Stretching zero-point energy of 3-aminoisoxazole

Consider the 4 bonds to hydrogen of 3-aminoisoxazole (SMILES Nc1ccon1), leaving out all other motion: 1 is N–H (1.014 Å, a = 2.14 Å⁻¹); 2 is N–H (1.015 Å, a = 2.13 Å⁻¹); 3 is C–H (1.089 Å, a = 1.89 Å⁻¹); 4 is C–H (1.087 Å, a = 1.9 Å⁻¹). With Δrᵢ a bond's extension and aᵢ its Morse parameter, let xᵢ = aᵢΔrᵢ ∈ ℝ, pᵢ = −i∂/∂xᵢ and yᵢ = 1 − exp(−xᵢ). Wilson's kinetic matrix and B3LYP/def2-SVP force constants, rounded and without couplings under 0.4%, give symmetric matrices g and f. In cm⁻¹, H = p·gp + y·fy, with

p·gp = 82.1p₁² + 81.3p₂² + 64.8p₃² + 65.5p₄² − 4.3p₁p₂,
y·fy = 40400(y₁² + y₂²) + 41000y₃² + 40800y₄².

Bound its lowest eigenvalue E. All claims are about this model, not about experiment.

Bounds, including any figure marked "at least", are rounded outwards (lower ones down, upper ones up); within lower bounds, ε and d·η/2 are rounded up, and the bonds' energies down, while the full N is shrunk slightly. The percentages below come from the printed numbers.

Uncoupled, each bond would be a Morse oscillator with energy √(gᵢᵢfᵢᵢ) − gᵢᵢ/4, in all 1800.6944 + 1791.9995 + 1613.7693 + 1618.3727 = 6824.8359. Since |2gᵢⱼpᵢpⱼ| ≤ ε(gᵢᵢpᵢ² + gⱼⱼpⱼ²) for ε = |gᵢⱼ|/√(gᵢᵢgⱼⱼ), and likewise for f, paying for the cross terms leaves the shares (0.973, 0.973, 1, 1) of the gᵢᵢ and (1, 1, 1, 1) of the fᵢᵢ. So E ≥ 1776.49 + 1767.91 + 1613.76 + 1618.37 = 6776.53, and with one quantum in bond 3 the next level is at least 9906.87.

Completing a square with any vector field F(x) gives p·gp ≥ div F − F·g⁻¹F. Take F = N(y − η) for a matrix N with diagonal d, so that div F = Σdᵢ(1 − yᵢ), and put η = f⁻¹d/2. What remains is a quadratic form, and

E ≥ tr N − d·η/2 whenever f − Nᵀg⁻¹N ⪰ 0.

For N = diag(1797.1, 1788.2, 1629.9, 1634.7) that matrix has the pivots 1040, 5.18, 3.49, 2.38, and E ≥ 6849.9 − 72.35. The choice N = √(gf) makes the matrix vanish. Its trace is half the sum of the harmonic frequencies 3259.9, 3269.5, 3584.6, 3681.9, which before their rounding is at least 6897.9462. It has d = (1821.06, 1812.17, 1629.97, 1634.75) and η = (0.0225, 0.0224, 0.0199, 0.0200), whose unrounded values give d·η/2 ≤ 73.4180. A rounded version that passes the test exactly is N = [1821.06, −23.91, 0, 0; −23.91, 1812.16, 0, 0; 0, 0, 1629.96, 0; 0, 0, 0, 1634.74], which gives 6824.502.

From above, take the product of exp(−bᵢ(1 − mᵢ)xᵢ + bᵢyᵢ), with b = (22.18, 22.29, 25.15, 24.96) and means ⟨y⟩ = m = (0.0225, 0.0224, 0.0199, 0.02). Its energy is 3375.531 (kinetic) + 3376.025 (variances) + 73.280 (m·fm). Ritz's method multiplies it by polynomials in y. Each distance below is to the best opposite bound, 6824.530679 or 6824.530680, relative to the anharmonic correction 73.4180.

method | bound | distance | time
N diagonal | ≥ 6777.55 | 64% | 20 ms
N on bonds that meet (6 entries) | ≥ 6824.5282 | 0.0034% | 20 ms
N full (16 entries) | ≥ 6824.5282 | 0.0034% | 3 ms
degree 0 (1 function) | ≤ 6824.84 | 0.42% | 20 ms
degree 2 (15 functions) | ≤ 6824.5353 | 0.0063% | 20 ms
degree 4 (70 functions) | ≤ 6824.530684 | 6.8×10⁻⁶% | 20 ms
degree 6 (210 functions) | ≤ 6824.530680 | 1.4×10⁻⁶% | 30 ms

Temple's inequality, with the variance 0.0004070 at degree 6 and the next level's bound 9906.87, gives E ≥ 6824.530679. That beats the full N. So 6824.530679 ≤ E ≤ 6824.530680 for 3-aminoisoxazole, and the uncoupled value is too high by at least 0.30.

Forcing some entries of N to zero, and maximizing its trace again, shows what the 5 kinds of pair with the largest |NᵢⱼNⱼᵢ| are worth; the loss is the fall in the lower bound. Couplings are relative to the geometric mean of the diagonal, and the correlation of the y's is the Ritz state's.

pairs | bonds | in g | in f | correlation | loss
(1,2) | N–H, N–H | −0.026 | 0 | −0.013 | 47
(1,3) | N–H, C–H | 0 | 0 | 0.000 | <0.3
(1,4) | N–H, C–H | 0 | 0 | 0.000 | <0.3
(2,3) | N–H, C–H | 0 | 0 | 0.000 | <0.3
(2,4) | N–H, C–H | 0 | 0 | 0.000 | <0.3

For other masses, recalculate the full N, and the Ritz value at degree 6 with b and m adapted to the new g. A deuteron on bond 1 makes g₁₁ = 43.83 and 6343.3841 ≤ E ≤ 6343.3873. A deuteron on bond 2 makes g₂₂ = 43.39 and 6345.4931 ≤ E ≤ 6345.4964. A deuteron on bond 3 makes g₃₃ = 34.95 and 6399.0803 ≤ E ≤ 6399.0828. A deuteron on bond 4 makes g₄₄ = 35.33 and 6397.9329 ≤ E ≤ 6397.9354. In this model deuterium therefore prefers bond 1 (N–H), by at least 2.1 cm⁻¹.

Gaps and ratios use the printed bounds unless stated. Intermediate decimals and uncertified values are each rounded from full precision. The final lower bound is from Temple's inequality. The rounded N that is printed proves less.